Handy–Bessis bounds for the well x⁸ − x⁶ + 0.5x⁴ + 6x²

A particle on the whole line has H = ½p² + V, with V = x⁸ − x⁶ + 0.5x⁴ + 6x² and ħ = m = 1. Bound the lowest level, E₀.

Bounds, including derived ones, are rounded outwards (lower ones down, upper ones up). Widths come from the printed numbers.

The lowest state has no node, so μₜ = ∫xᵗψ dx are the moments of a positive measure. For a test function h, (H − E)h = R with
  R = −0.5h″ + (x⁸ − x⁶ + 0.5x⁴ + 6x² − E)h.
At E = E₀, ∫Rψ dx = 0. Taking h = xᵗ for even t gives
  μₜ₊₈ − μₜ₊₆ + 0.5μₜ₊₄ + 6μₜ₊₂ − Eμₜ − 0.5t(t − 1)μₜ₋₂ = 0
With μ₀ = 1, in terms of E, μ₂, μ₄ and μ₆,
  μ₈ = E − 6μ₂ − 0.5μ₄ + μ₆
  μ₁₀ = 1 + E − 6μ₂ + Eμ₂ − 6.5μ₄ + 0.5μ₆
  μ₁₂ = 1 + 0.5E + 3μ₂ + Eμ₂ − 6.25μ₄ + Eμ₄ − 6μ₆
  μ₁₄ = 0.5 − 6E + 42μ₂ + 0.5Eμ₂ + 15μ₄ + Eμ₄ − 12.25μ₆ + Eμ₆
  μ₁₆ = −6 − 12.25E + E² + 76.5μ₂ − 12Eμ₂ + 57.125μ₄ + 15.75μ₆ + 2Eμ₆

Their Hankel matrix must be positive. For instance,
  μ₄μ₈ − μ₆² = Eμ₄ − 6μ₂μ₄ − 0.5μ₄² + μ₄μ₆ − μ₆² ≥ 0
  μ₆μ₁₀ − μ₈² = −E² + 12Eμ₂ + Eμ₄ + μ₆ − Eμ₆ − 36μ₂² − 6μ₂μ₄ + 6μ₂μ₆ + Eμ₂μ₆ − 0.25μ₄² − 5.5μ₄μ₆ − 0.5μ₆² ≥ 0
Where that fails, some h has R > 0, which the integral above forbids at E₀. At E = 1,
  h = x⁴ − 2x² + 1.9
  h″ = 12x² − 4
  R = x¹² − 3x¹⁰ + 4.4x⁸ + 3.1x⁶ − 12.05x⁴ + 7.4x² + 0.1
R is positive, with minimum 0.10 at x = 0. As h > 0 too, the local energy E + R/h exceeds E, and E₀ > 1 (Barta).
At E = 2.3,
  h = x⁶ − 4x⁴ + 6.4x² − 3.3
  h″ = 30x⁴ − 48x² + 12.8
  R = x¹⁴ − 5x¹² + 10.9x¹⁰ − 5.7x⁸ − 19.8x⁶ + 30.95x⁴ − 10.52x² + 1.19
R is positive, with minimum 0.15 at x ≈ ±0.466. Here h changes sign at x ≈ ±0.965. Kept only where h < 0, so that hR < 0, the test function is a trial state of energy below E, so E₀ < 2.3.
The table has the best bounds found as more moments are used, each with an exactly checked h. Diagonalization guides the search for E. The interval's width is relative to the first excitation energy, E₁ − E₀ ≈ 3.61.

moments up to | largest parity block | E₀ | width | seconds
x⁸ | 3 | ≥ −0.1 | — | 0.02
x¹⁰ | 3 | ≥ −0.1 | — | 0.02
x¹² | 4 | ≥ 1.1 | — | 0.02
x¹⁴ | 4 | [1.1, 2.15] | 0.29 | 0.02
x¹⁶ | 5 | [1.66, 2.15] | 0.14 | 0.03
x²⁰ | 6 | [1.7544, 1.784] | 0.0082 | 0.03
x²⁴ | 7 | [1.7579, 1.75884] | 2.6×10⁻⁴ | 0.04
x²⁸ | 8 | [1.75824, 1.75852] | 7.8×10⁻⁵ | 0.05
x³² | 9 | [1.758408, 1.758447] | 1.1×10⁻⁵ | 0.06
x⁴⁰ | 11 | [1.75843848, 1.75843853] | 1.4×10⁻⁸ | 0.1

Any positive factor may multiply both the measure and the test function, which changes the recursion. With moments up to x²⁰, and factors scaled to the diagonalized state's size:

factor | E₀ | width
exp(−0.7x²) | [1.7562, 1.7595] | 9.1×10⁻⁴
exp(−2x²) | [1.75830, 1.7594] | 3.0×10⁻⁴
exp(−5x²) | [1.7538, 1.781] | 0.0075
exp(−x⁴) | [−76.6, 1.85] | 22
exp(−2x⁴) | ≤ 1.82 | —
exp(−6x⁴) | ≤ 2.03 | —

With the factor exp(−2x²),
  R = −0.5h″ + 4xh′ + (x⁸ − x⁶ + 0.5x⁴ − 2x² + 2 − E)h
  μₜ₊₈ − μₜ₊₆ + 0.5μₜ₊₄ − 2μₜ₊₂ + [2(2t + 1) − E]μₜ − 0.5t(t − 1)μₜ₋₂ = 0
At E = 1.735,
  h = x² + 3.8
  h′ = 2x
  h″ = 2
  R = x¹⁰ + 2.8x⁸ − 3.3x⁶ − 0.1x⁴ + 0.665x² + 0.007
R is positive, with minimum 0.0070 at x = 0. Also h > 0, so E₀ > 1.735.
At E = 1.776,
  h = x⁶ − 3x² − 13.3
  h′ = 6x⁵ − 6x
  h″ = 30x⁴ − 6
  R = x¹⁴ − x¹² − 2.5x¹⁰ − 12.3x⁸ + 36.024x⁶ − 15.65x⁴ + 1.928x² + 0.0208
R is positive, with minimum 0.021 at x = 0. Here h changes sign at x ≈ ±1.67, so E₀ < 1.776.

moments up to | E₀ with this factor | width | seconds
x⁸ | ≥ 0.4 | — | 0.01
x¹⁰ | [1.742, 2.3] | 0.15 | 0.02
x¹² | [1.747, 1.84] | 0.026 | 0.02
x¹⁴ | [1.747, 1.771] | 0.0066 | 0.02
x¹⁶ | [1.749, 1.7595] | 0.0029 | 0.03
x²⁰ | [1.75830, 1.7594] | 3.0×10⁻⁴ | 0.03
x²⁴ | [1.75832, 1.758462] | 3.9×10⁻⁵ | 0.04
x²⁸ | [1.7584348, 1.758454] | 5.3×10⁻⁶ | 0.05
x³² | [1.7584365, 1.7584391] | 7.2×10⁻⁷ | 0.06
x⁴⁰ | [1.75843847, 1.75843852] | 1.4×10⁻⁸ | 0.09

Together, these bounds put E₀ in [1.75843848, 1.75843852].

Perturbation theory about the oscillator 8x², whose lowest state is exp(−2x²), multiplies that state by 1 + h₁ + h₂ + …, with
  h₁ = (2829x² − 324x⁴ + 64x⁶ − 384x⁸)/12288
  h₂ = (116286660x² + 248420025x⁴ − 63748440x⁶ + 9171120x⁸ − 54786816x¹⁰ + 18314240x¹² + 4177920x¹⁴ + 5160960x¹⁶)/10569646080
Its partial sums, of the terms as rounded, compare with the best bounds on E₀ as follows.

order | energy term | sum | (sum − nearer bound)/(E₁ − E₀)
0 and 1 | 7249/4096 ≈ 1.769775 | 1.769775 | 0.0031
2 | ≈ −0.011002 | 1.758773 | 9.3×10⁻⁵
3 | ≈ 0.001007 | 1.759780 | 3.7×10⁻⁴
4 | ≈ −0.008584 | 1.751196 | −0.0020
5 | ≈ 0.078911 | 1.830107 | 0.020
6 | ≈ −1.252610 | 0.577497 | −0.33

Let E* be the lowest level for odd states. With test functions x exp(−2x²) h,
  R = −0.5h″ + (4x − x⁻¹)h′ + (x⁸ − x⁶ + 0.5x⁴ − 2x² + 6 − E)h
  μₜ₊₈ − μₜ₊₆ + 0.5μₜ₊₄ − 2μₜ₊₂ + [2(2t + 3) − E]μₜ − 0.5t(t + 1)μₜ₋₂ = 0
  μ₈ = −6 + E + 2μ₂ − 0.5μ₄ + μ₆
  μ₁₀ = −3 + E − 12μ₂ + Eμ₂ + 1.5μ₄ + 0.5μ₆
  μ₁₂ = 0.5E − 3μ₂ + Eμ₂ − 20.25μ₄ + Eμ₄ + 2μ₆
At E = 5.23,
  h = x² + 4.3
  h′ = 2x
  h″ = 2
  R = x¹⁰ + 3.3x⁸ − 3.8x⁶ + 0.15x⁴ + 0.17x² + 0.311
R is positive, with minimum 0.15 at x ≈ ±0.801. Also h > 0, so E* > 5.23.
At E = 5.41,
  h = x⁶ − 2.6x² − 13.1
  h′ = 6x⁵ − 5.2x
  h″ = 30x⁴ − 5.2
  R = x¹⁴ − x¹² − 2.1x¹⁰ − 12.5x⁸ + 36.39x⁶ − 22.35x⁴ + 3.866x² + 0.071
R is positive, with minimum 0.026 at x ≈ ±0.635. Here h changes sign at x ≈ ±1.65, so E* < 5.41.
Moments up to x⁴⁰ put E* in [5.36763735, 5.36763775], and E* − E₀ in [3.60919883, 3.60919927].